Local energies for the spin-1/2 XXZ model on a graph of five sites and five bonds

The bonds ⟨ij⟩ are 1–2, 1–3, 2–3, 3–4, 4–5. H = Σ J [Δ SᵢᶻSⱼᶻ − SᵢˣSⱼˣ − SᵢʸSⱼʸ], in the sector whose total Sᶻ is N below its maximum. Enclose the lowest eigenvalue E₀ for
  (a) N = 2; J = 4 on 3–4, 16 on 1–2, 4–5 and 8 elsewhere; Δ = 1/2
  (b) N = 2; J = 8 on 3–4 and 4 elsewhere; Δ = 0
  (c) N = 2; J = 4 on 1–2 and 8 elsewhere; Δ = 1

Bounds are rounded outwards (lower ones down, upper ones up). Percentages come from the rounded numbers as printed.

(a) No off-diagonal element is positive, so by Perron–Frobenius some ground state is nonnegative and has every symmetry. Up to the site permutation (1 2), the amplitudes (with their weights) are ψ₁ on ↓↓↑↑↑ (1), ψ₂ on ↓↑↓↑↑ (2), ψ₃ on ↓↑↑↓↑ (2), ψ₄ on ↓↑↑↑↓ (2), ψ₅ on ↑↑↓↓↑ (1), ψ₆ on ↑↑↓↑↓ (1), ψ₇ on ↑↑↑↓↓ (1). The weight w counts the configurations that share an amplitude. H is symmetric for the squared norm Σ wψ², and ⟨H⟩ = Σ wψ(Hψ)/Σ wψ². On the amplitudes, H acts as
  (Hψ)₁ = (5/2)ψ₁ − 8ψ₂
  (Hψ)₂ = −4ψ₁ − (17/2)ψ₂ − 2ψ₃
  (Hψ)₃ = −2ψ₂ − (25/2)ψ₃ − 8ψ₄ − 4ψ₅
  (Hψ)₄ = −8ψ₃ − (23/2)ψ₄ − 4ψ₆
  (Hψ)₅ = −8ψ₃ − (3/2)ψ₅ − 8ψ₆
  (Hψ)₆ = −8ψ₄ − 8ψ₅ − (5/2)ψ₆ − 2ψ₇
  (Hψ)₇ = −2ψ₆ + (11/2)ψ₇
The row sums are −11/2, −29/2, −53/2, −47/2, −35/2, −41/2, 7/2, so E₀ ≥ −53/2 (Gershgorin).

For any positive ψ, the lowest level is a weighted average of the entry-by-entry ratios Hψ/ψ, as the overlap of ψ with that nonnegative ground state shows. So the least ratio is a lower bound (Barta), while ⟨H⟩ is an upper bound. ψ = (1, 1, 3, 3, 2, 2, 1) gives Hψ = (−11/2, −37/2, −143/2, −133/2, −43, −47, 3/2), with ratios of about −5.5, −18.5, −23.83, −22.17, −21.5, −23.5, 1.5. The least gives E₀ ≥ −143/6 ≥ −23.8334, and ⟨H⟩ = (−11/2 − 37 − 429 − 399 − 86 − 94 + 3/2)/(1 + 2 + 18 + 18 + 4 + 4 + 1) = −1049/48 ≤ −21.8541.

ψ = (1, 3, 13, 12, 8, 8, 1) gives Hψ = (−43/2, −111/2, −593/2, −274, −180, −182, −21/2), with ratios of about −21.5, −18.5, −22.81, −22.83, −22.5, −22.75, −10.5. The least gives E₀ ≥ −137/6 ≥ −22.8334, and ⟨H⟩ = (−43/2 − 333 − 7709 − 6576 − 1440 − 1456 − 21/2)/(1 + 18 + 338 + 288 + 64 + 64 + 1) = −8773/387 ≤ −22.6692.

ψ = (5, 15, 90, 84, 55, 56, 4) gives Hψ = (−215/2, −655/2, −2047, −1910, −2501/2, −1260, −90), with ratios of about −21.5, −21.83, −22.74, −22.74, −22.74, −22.5, −22.5. The least gives E₀ ≥ −2047/90 ≥ −22.7445, and ⟨H⟩ = (−1075/2 − 9825 − 368460 − 320880 − 137555/2 − 70560 − 360)/(25 + 450 + 16200 + 14112 + 3025 + 3136 + 16) ≤ −22.7085.

Hence −22.7445 ≤ E₀ ≤ −22.7085, a gap of 0.20% of the trial energy's depth below the best unsymmetrized configuration (at −9/2). Numerically (uncertified) E₀ ≈ −22.7097, so the lower bound has 97% of the slack.

(b) Now
  (Hψ)₁ = −4ψ₂
  (Hψ)₂ = −2ψ₁ − 2ψ₂ − 4ψ₃
  (Hψ)₃ = −4ψ₂ − 2ψ₃ − 2ψ₄ − 2ψ₅
  (Hψ)₄ = −2ψ₃ − 2ψ₄ − 2ψ₆
  (Hψ)₅ = −4ψ₃ − 2ψ₆
  (Hψ)₆ = −4ψ₄ − 2ψ₅ − 4ψ₇
  (Hψ)₇ = −4ψ₆
The row sums are −4, −8, −10, −6, −6, −10, −4, so E₀ ≥ −10.

ψ = (2, 4, 5, 3, 4, 4, 2) gives Hψ = (−16, −32, −40, −24, −28, −28, −16), with ratios −8, −8, −8, −8, −7, −7, −8. The least gives E₀ ≥ −8, and ⟨H⟩ = (−32 − 256 − 400 − 144 − 112 − 112 − 32)/(4 + 32 + 50 + 18 + 16 + 16 + 4) = −272/35 ≤ −7.7714.

ψ = (9, 16, 19, 11, 13, 13, 7) gives Hψ = (−64, −126, −150, −86, −102, −98, −52), with ratios of about −7.11, −7.875, −7.89, −7.82, −7.85, −7.54, −7.43. The least gives E₀ ≥ −150/19 ≥ −7.8948, and ⟨H⟩ = (−576 − 4032 − 5700 − 1892 − 1326 − 1274 − 364)/(81 + 512 + 722 + 242 + 169 + 169 + 49) = −3791/486 ≤ −7.8004.

ψ = (35, 67, 80, 45, 54, 51, 27) gives Hψ = (−268, −524, −626, −352, −422, −396, −204), with ratios of about −7.66, −7.82, −7.825, −7.82, −7.81, −7.76, −7.56. The least gives E₀ ≥ −7.825, and ⟨H⟩ = (−9380 − 70216 − 100160 − 31680 − 22788 − 20196 − 5508)/(1225 + 8978 + 12800 + 4050 + 2916 + 2601 + 729) ≤ −7.8058.

Hence −7.825 ≤ E₀ ≤ −7.8058, a gap of 0.25% of the trial energy's depth below the best unsymmetrized configuration (at 0). Numerically E₀ ≈ −7.8064, so the lower bound has 97% of the slack.

(c) Now
  (Hψ)₁ = ψ₁ − 8ψ₂
  (Hψ)₂ = −4ψ₁ − 3ψ₂ − 4ψ₃
  (Hψ)₃ = −4ψ₂ − 7ψ₃ − 4ψ₄ − 4ψ₅
  (Hψ)₄ = −4ψ₃ − 3ψ₄ − 4ψ₆
  (Hψ)₅ = −8ψ₃ − 3ψ₅ − 4ψ₆
  (Hψ)₆ = −8ψ₄ − 4ψ₅ − 7ψ₆ − 4ψ₇
  (Hψ)₇ = −4ψ₆ + 5ψ₇
The row sums are −7, −11, −19, −11, −15, −23, 1, so E₀ ≥ −23.

ψ = (1, 2, 4, 3, 4, 5, 1) gives Hψ = (−15, −26, −64, −45, −64, −79, −15), with ratios −15, −13, −16, −15, −16, −15.8, −15. The least gives E₀ ≥ −16, and ⟨H⟩ = (−15 − 104 − 512 − 270 − 256 − 395 − 15)/(1 + 8 + 32 + 18 + 16 + 25 + 1) = −1567/101 ≤ −15.5148.

ψ = (3, 6, 15, 11, 16, 20, 4) gives Hψ = (−45, −90, −237, −173, −248, −308, −60), with ratios of about −15, −15, −15.8, −15.73, −15.5, −15.4, −15. The least gives E₀ ≥ −79/5 = −15.8, and ⟨H⟩ = (−135 − 1080 − 7110 − 3806 − 3968 − 6160 − 240)/(9 + 72 + 450 + 242 + 256 + 400 + 16) ≤ −15.5702.

ψ = (9, 18, 47, 34, 49, 60, 12) gives Hψ = (−135, −278, −733, −530, −763, −936, −180), with ratios of about −15, −15.44, −15.60, −15.59, −15.57, −15.6, −15. The least gives E₀ ≥ −78/5 = −15.6, and ⟨H⟩ = (−1215 − 10008 − 68902 − 36040 − 37387 − 56160 − 2160)/(81 + 648 + 4418 + 2312 + 2401 + 3600 + 144) ≤ −15.5742.

Hence −15.6 ≤ E₀ ≤ −15.5742, a gap of 0.30% of the trial energy's depth below the best unsymmetrized configuration (at −7). Numerically E₀ ≈ −15.5747, so the lower bound has 98% of the slack.